Certifying the spin gap of a ring of 7 sites with bonds to first and second neighbours in the extended Hubbard model

The seven sites have one orbital each, and the 14 bonds are 1–2–…–7, 1–3, 1–6, 1–7, 2–4, 2–7, 3–5, 4–6 and 5–7. The Hamiltonian is H = −t Σ hᵢⱼ + U Σ nᵢ↑nᵢ↓ + V Σ (nᵢ − 1)(nⱼ − 1), where hᵢⱼ = Σσ (c†ᵢσ cⱼσ + h.c.) hops along a bond. Here t = 1, U = 3 and V = 0.5 on the bonds, so energies are in units of t.

For four electrons in this finite lattice model, E(S) is the lowest energy with total spin S. Which spin lies lowest, and by how much?

Bounds are rounded outwards (lower ones down, upper ones up). Gaps and percentages come from the rounded numbers.

The one-electron levels are −4, −0.802 (twice), 0.555 (twice) and 2.247 (twice), so four free electrons leave an open shell, with two in the two orbitals at −0.802.

S | multiplets | free electrons | E(S) ≤ (numerical eigenvector)
0 | 196 | −9.60 | −7.654
1 | 210 | −9.60 | −7.774
2 | 35 | −5.05 | −4.068

The trial states suggest Δ = E(0) − E(1) ≈ 0.120, but a positive lower bound on Δ needs a lower bound on E(0) above −7.774. We minimize ⟨H⟩ over moments for which ⟨A†B⟩ is a positive semidefinite matrix, and verify the dual solution in interval arithmetic. The sector enters as ⟨A†Z⟩ = 0 for Z = Σnᵢ − 4 and the total Sᶻ − S and S⁺, which annihilate a multiplet's top state. Operators that lead to an impossible sector are set to annihilate the state. Moments are averaged over the 14 permutations of the sites that preserve H. Rung 0 draws A and B from 1, cᵢσ, nᵢ, nᵢ↑nᵢ↓, cᵢ↑cᵢ↓ and the spins Sᵢ, and each later rung adds a family, all together with adjoints, spin-rotated images and i ↔ j.

rung | added | moments | seconds | E(0) ≥ | E(1) ≥ | Δ ≥ | Δ ≤
0 | – | 20 and 33 | 0.05 | −9.282 | −9.282 | −1.508 | 1.628
1 | nᵢ↓cᵢ↑ on the 7 sites | 26 and 45 | 0.09 | −9.084 | −8.655 | −1.310 | 1.001
2 | c†c and cc on all 21 pairs (the D, Q and G conditions) | 86 and 189 | 0.5 | −7.741 | −7.781 | 0.033 | 0.127
3 | Sᶻᵢcⱼ↑ + S⁻ᵢcⱼ↓ on the 14 bonds | 121 and 262 | 0.6 | −7.741 | −7.781 | 0.033 | 0.127
4 | nᵢcⱼ↑ on the 14 bonds | 179 and 386 | 1.6 | −7.718 | −7.779 | 0.056 | 0.125
5 | c†ⱼ↓cᵢ↑cᵢ↓ on the 14 bonds | 265 and 562 | 3.2 | −7.710 | −7.778 | 0.064 | 0.124
6 | Sᶻᵢcₖ↑ + S⁻ᵢcₖ↓ on the 7 pairs i, k two bonds apart | 297 and 656 | 4.8 | −7.701 | −7.777 | 0.073 | 0.123

Rung 2 is the first to prove Δ > 0, and the last bracket is 42% as wide as the expected gap. For the other spins, a certified diagonalization gives E(2) ≥ −4.069. So the ground state is a triplet, and these bounds put every other spin at least 0.073 higher. Here the sectors are small enough for verified Cholesky factorizations of H − E. With the numerical eigenvectors they give −7.6545 ≤ E(0) ≤ −7.6544 and −7.7750 ≤ E(1) ≤ −7.7749, so 0.1204 ≤ Δ ≤ 0.1206. The differences of each rung's two lower bounds, −0.429, 0.040, 0.040, 0.061, 0.068 and 0.076 from rung 1 on, are only estimates, and rung 1 has the sign opposite to the trial states'.

Fixing Sᶻ = 0 alone could never prove this order, since the triplet has such a component too. At rung 6 the bound with no condition on the spin is −7.793, against −7.701 for S = 0.

Some uncertified moments at rung 6, beside the symmetry-averaged trial states', are:

moment | S = 0, optimum | S = 0, trial | S = 1, optimum | S = 1, trial
⟨Sᶻ₁⟩ | 0.000 | 0.000 | 0.143 | 0.143
⟨h₁₂⟩ | 0.882 | 0.887 | 0.907 | 0.908
⟨h₁₃⟩ | 0.443 | 0.444 | 0.437 | 0.437
electrons per orbital at −4.000 | 1.958 | 1.966 | 1.969 | 1.969
electrons per orbital at −0.802 | 0.967 | 0.969 | 0.992 | 0.992
electrons per orbital at 0.555 | 0.039 | 0.035 | 0.015 | 0.014
electrons per orbital at 2.247 | 0.015 | 0.014 | 0.009 | 0.009

For other values of V the first rungs give these lower bounds on Δ.

V | E(1) ≤ | E(0) ≤ | difference | rung 1 | rung 2 | rung 3 | rung 4 | rung 5 | rung 6
0 | −8.579 | −8.407 | 0.172 | −0.723 | 0.118 | 0.121 | 0.122 | 0.133 | 0.137
0.375 | −7.972 | −7.835 | 0.137 | −1.166 | 0.060 | 0.060 | 0.079 | 0.088 | 0.095
0.75 | −7.388 | −7.307 | 0.081 | −1.589 | −0.019 | −0.019 | −0.002 | 0.009 | 0.020
1.5 | −6.313 | −6.561 | −0.248 | −2.709 | −0.292 | −0.292 | −0.290 | −0.284 | −0.283
3 | −4.746 | −6.287 | −1.541 | −7.400 | −1.674 | −1.674 | −1.663 | −1.662 | −1.650